Frustrating spins 1 on a 7-site fragment of the triangular lattice

All 7 sites have spin s = 1. H = Σ J Sᵢ·Sⱼ over 8 bonds:
J = 4 on 1–3, 4–6
J = 1 on 1–2, 3–4, 5–6, 6–7
J = x on 2–3, 5–7
As x rises from 0, bound the first point x* at which the ground state's total spin changes.

Bounds are rounded outwards (lower ones down, upper ones up), and the intercepts and slopes of the states' lines are rounded up. Percentages come from the printed bounds.

Write H = A + xB. For x ≤ 0, Lieb–Mattis applies to the sublattices {1,4,5,7} and {2,3,6}, of spins 4×1 = 4 and 3×1 = 3, so S = 1. Let E be the lowest energy with S = 1, and F that of the other 7 sectors. Certified diagonalization (<0.1 s) gives, at x = 0:
S | multiplets | energy ≥ | slope ⟨B⟩ ≤
0 | 36 | −17.143 | −0.258
1 | 91 | −17.784 | 1.762
2 | 105 | −17.609 | 1.657
3 | 84 | −17.276 | 1.454
4 | 49 | −12.569 | 1.572
The 3 sectors left out have energy ≥ −6.705.

Split B into solvable pieces:
  S₂·S₃ ≥ −1×(1 + 1) = −2
  S₅·S₇ ≥ −1×(1 + 1) = −2
So B ≥ −2 − 2 = −4. By Weyl, F ≥ −17.609 − 4x while E's state at x = 0 gives E ≤ −17.783 + 1.762x, so x* ≥ 0.174/5.762 ≥ 0.0301.

E and F are concave, so they lie above their chords and below their states' lines ⟨A⟩ + x⟨B⟩. The spin holds while one of E's lines is under F's chords, and has changed once one of F's lines is under E's chords. A coarse scan first finds the spin changed at x = 0.5, so start there.
x = 0.5: E ≥ −17.285 with line −16.478 − 1.611x, and F ≥ −17.305 (S = 0) with line −17.101 − 0.407x.
  −17.783 + 1.762x minus F's chord is −0.174 at 0 and 0.403 at 0.5, so x* ≥ 0.5×0.174/0.577 ≥ 0.15.
  −17.101 − 0.407x minus E's chord is 0.683 at 0 and −0.0195 at 0.5, so x* ≤ 0.5×0.683/0.7025 ≤ 0.49.
x = 0.3: E ≥ −17.266 with line −17.772 + 1.691x, and F ≥ −17.231 (S = 0) with line −17.129 − 0.336x.
  [0, 0.3] is safe: at worst, at 0.3, −17.264 < −17.231.
  −17.772 + 1.691x minus F's chord is −0.0337 at 0.3 and 0.3785 at 0.5, so x* ≥ 0.3 + 0.2×0.0337/0.4122 ≥ 0.31.
  −17.101 − 0.407x minus E's chord is 0.0429 at 0.3 and −0.0195 at 0.5, so x* ≤ 0.3 + 0.2×0.0429/0.0624 ≤ 0.44.
x = 0.4: E ≥ −17.187 with line −17.001 − 0.462x, and F ≥ −17.266 (S = 0) with line −17.118 − 0.369x.
  −17.772 + 1.691x minus F's chord is −0.0337 at 0.3 and 0.1704 at 0.4, so x* ≥ 0.3 + 0.1×0.0337/0.2041 ≥ 0.316.
  −17.129 − 0.336x minus E's chord is 0.0362 at 0.3 and −0.0764 at 0.4, so x* ≤ 0.3 + 0.1×0.0362/0.1126 ≤ 0.333.
x = 0.32: E ≥ −17.2315 with line −17.7707 + 1.6853x, and F ≥ −17.2374 (S = 0) with line −17.1277 − 0.3424x.
  −17.7707 + 1.6853x minus F's chord is −0.03411 at 0.3 and 0.005996 at 0.32, so x* ≥ 0.3 + 0.02×0.03411/0.040106 ≥ 0.3170.
  −17.1277 − 0.3424x minus E's chord is 0.03558 at 0.3 and −0.005768 at 0.32, so x* ≤ 0.3 + 0.02×0.03558/0.041348 ≤ 0.3173.

So 0.3170 ≤ x* ≤ 0.3173. The width is 0.095% of the lower end, and Weyl's bound reached 9.5% of that end. To first order in x, S = 0 would cross at (−17.143 + 17.784)/(1.762 + 0.258) ≈ 0.317. Classical spins start to cant near 0.500. Further diagonalization finds a ground state with S = 0 at x = 0.318 and 0.5; S = 1 at x = 1, 1.5, 2, 3, 5 and 10.